Bounds on the magnetization of the site-dependent Hubbard model on the dimerized chain at n = 7/8

Spin-½ electrons move on an infinite one-dimensional lattice with sites A and B in each cell. Each cell's bonds, with the far end's cell offset in brackets, are of two types:
  α (strong): A–B, with t = 1
  β (weak): B–A(1), with t = 0.3
Each site has two bonds.

  H = −Σ_bonds t T_ij + Σ_sites U d_i,

with T_ij = Σ_σ (c†_iσ c_jσ + h.c.), n_i = n_i↑ + n_i↓ and d_i = n_i↑ n_i↓. Here U = 0 on A; U = 4 on B. There are n = 7/8 electrons per site, or 7/4 per cell. Let m be twice the total Sᶻ per site, and e(m) the lowest energy per site at that m. How large can m be in a ground state, with and without a field term −b m?

Bounds are rounded outwards (lower ones down, upper ones up), and the lines' intercepts down; a tiny safety margin can shift even round values. Percentages come from the printed numbers, and the percentage of saturation is rounded up.

Lower bounds come from Anderson's argument. In a symmetry-averaged state equivalent terms have equal means, so one cell of H − μ Σ n_i − 2bSᶻ has the same mean as any cluster operator h with the same total coefficient for each type of term. That mean is at least the lowest level of h over all particle numbers. The coefficients are optimized on the sites A0 B0 A1 B1, and then on A0 B0 A1 B1 A2 B2 A3, there with T_ij and S_i·S_j allowed on further pairs (S_i the spin at i), in 5 s a point. Sites are named by position, so B1 is site B of cell 1. Upper bounds are from matrix-product states of bond dimension up to 56. The gap between the two is given relative to the energy 0.7774 that the lowest trial state gains over uncorrelated sites, filled at random so as to minimize just the on-site terms. These have energy 0.

At m = 1/8, with sites numbered from 1 as listed, the coefficients on four sites, at μ = −0.21 and b = 0.21, round to
  h = −0.69 T_12 − 0.31 T_34 − 0.3 T_23 + 2.93 d_2 + 1.07 d_4 + 0.19 n_1 + 0.02 n_3 + 0.2 n_2 + 0.01 n_4 − 0.19 Sᶻ_1 − 0.23 Sᶻ_3 − 0.28 Sᶻ_2 − 0.14 Sᶻ_4.
With 0, 1, 2, … electrons the lowest levels are about 0.00, −0.72, −1.05, −1.269, −1.266, −0.92, 0.16, 1.39, 4.84. The proved minimum gives e ≥ [−1.2689 − 0.21 × 1.75 + 0.21 × 0.25]/2 ≥ −0.7920. A separate certificate, not shown, has less rounded coefficients, and its own minimum over all particle numbers gives −0.7912.

At m = 3/4, the coefficients on four sites, at μ = 0.32 and b = 0.98, round to
  h = −0.5 T_12 − 0.5 T_34 − 0.3 T_23 + 2.56 d_2 + 1.44 d_4 − 0.12 n_1 − 0.2 n_3 − 0.23 n_2 − 0.09 n_4 − 0.75 Sᶻ_1 − 1.21 Sᶻ_3 − 1.16 Sᶻ_2 − 0.8 Sᶻ_4.
The levels are about 0.00, −1.39, −2.39, −2.600, −2.600, −2.47, −2.22, −0.32, 2.72. The proved minimum gives e ≥ [−2.6001 + 0.32 × 1.75 + 0.98 × 1.5]/2 ≥ −0.2851. A separate certificate with less rounded coefficients gives −0.2848.

The table's other lower bounds, including all those on 7 sites, come from separate certificates that are not shown. Unless stated otherwise, what follows uses the better lower bound in each row. Full polarization is m = 7/8. Each certificate holds at every m, as a line of slope b below e(m).
m | lower bound, 4 sites | lower bound, 7 sites | upper bound | gap | the better bound's line
0 | −0.7922 | −0.7803 | −0.7774 | 0.37% | −0.7803
1/8 | −0.7912 | −0.7800 | −0.7755 | 0.58% | −0.79 + 0.08m
3/8 | −0.6163 | −0.6005 | −0.5914 | 1.2% | −0.8878 + 0.766m
1/2 | −0.5126 | −0.4999 | −0.4915 | 1.1% | −0.9169 + 0.834m
5/8 | −0.4069 | −0.3920 | −0.3850 | 0.90% | −0.9539 + 0.899m
3/4 | −0.2848 | −0.2785 | −0.2736 | 0.63% | −0.964 + 0.914m
7/8 | −0.1626 | −0.1626 | −0.1595 | 0.40% | –
At full polarization any large enough b will do, so no line is listed.

Without a field, no line may lie above a trial energy at the ground state's m. Here the state with m = 0 reaches −0.7774, so m ≤ (−0.7774 + 0.8878)/0.766 ≤ 0.15. That is 18% of saturation at most. By convexity and spin reversal e(0) is the minimum, so full polarization costs at least −0.1626 + 0.7774 = 0.6148 and at most −0.1595 + 0.7803 = 0.6208 per site. To beat the state with m = 5/8, saturation needs b ≥ (−0.1626 + 0.3850)/0.25 ≥ 0.889.

In a field, m minimizes e − bm. A line a + sm and a trial value Φ of e − bm then require a + (s − b)m ≤ Φ.
  At b = 0.2 the state with m = 1/8 reaches −0.8005, so m ≥ (−0.8005 + 0.7803)/(0 − 0.2) ≥ 0.10 and m ≤ (−0.8005 + 0.8878)/(0.766 − 0.2) ≤ 0.16.
  At b = 0.4 the state with m = 1/8 reaches −0.8255, so m ≥ (−0.8255 + 0.7803)/(0 − 0.4) ≥ 0.11 and m ≤ (−0.8255 + 0.8878)/(0.766 − 0.4) ≤ 0.18.
  At b = 0.5 the state with m = 1/8 reaches −0.8380, so m ≥ (−0.8380 + 0.7803)/(0 − 0.5) ≥ 0.11 and m ≤ (−0.8380 + 0.8878)/(0.766 − 0.5) ≤ 0.19.
  At b = 0.7 the state with m = 1/8 reaches −0.8630, so m ≥ (−0.8630 + 0.7803)/(0 − 0.7) ≥ 0.11 and m ≤ (−0.8630 + 0.8878)/(0.766 − 0.7) ≤ 0.38.

Convexity also brackets the field that holds a given m between chords (lower limits under 0.01 are left out):
  m = 1/8: b ≤ (−0.5914 + 0.7800)/0.25 ≤ 0.76
  m = 3/8: b ≥ (−0.6005 + 0.7755)/0.25 ≥ 0.70 and b ≤ (−0.3850 + 0.6005)/0.25 ≤ 0.87
  m = 1/2: b ≥ (−0.4999 + 0.7755)/0.375 ≥ 0.73 and b ≤ (−0.2736 + 0.4999)/0.25 ≤ 0.91
  m = 5/8: b ≥ (−0.3920 + 0.5914)/0.25 ≥ 0.79 and b ≤ (−0.1595 + 0.3920)/0.25 ≤ 0.93
  m = 3/4: b ≥ (−0.2785 + 0.4915)/0.25 ≥ 0.85 and b ≤ (−0.1595 + 0.2785)/0.125 ≤ 0.96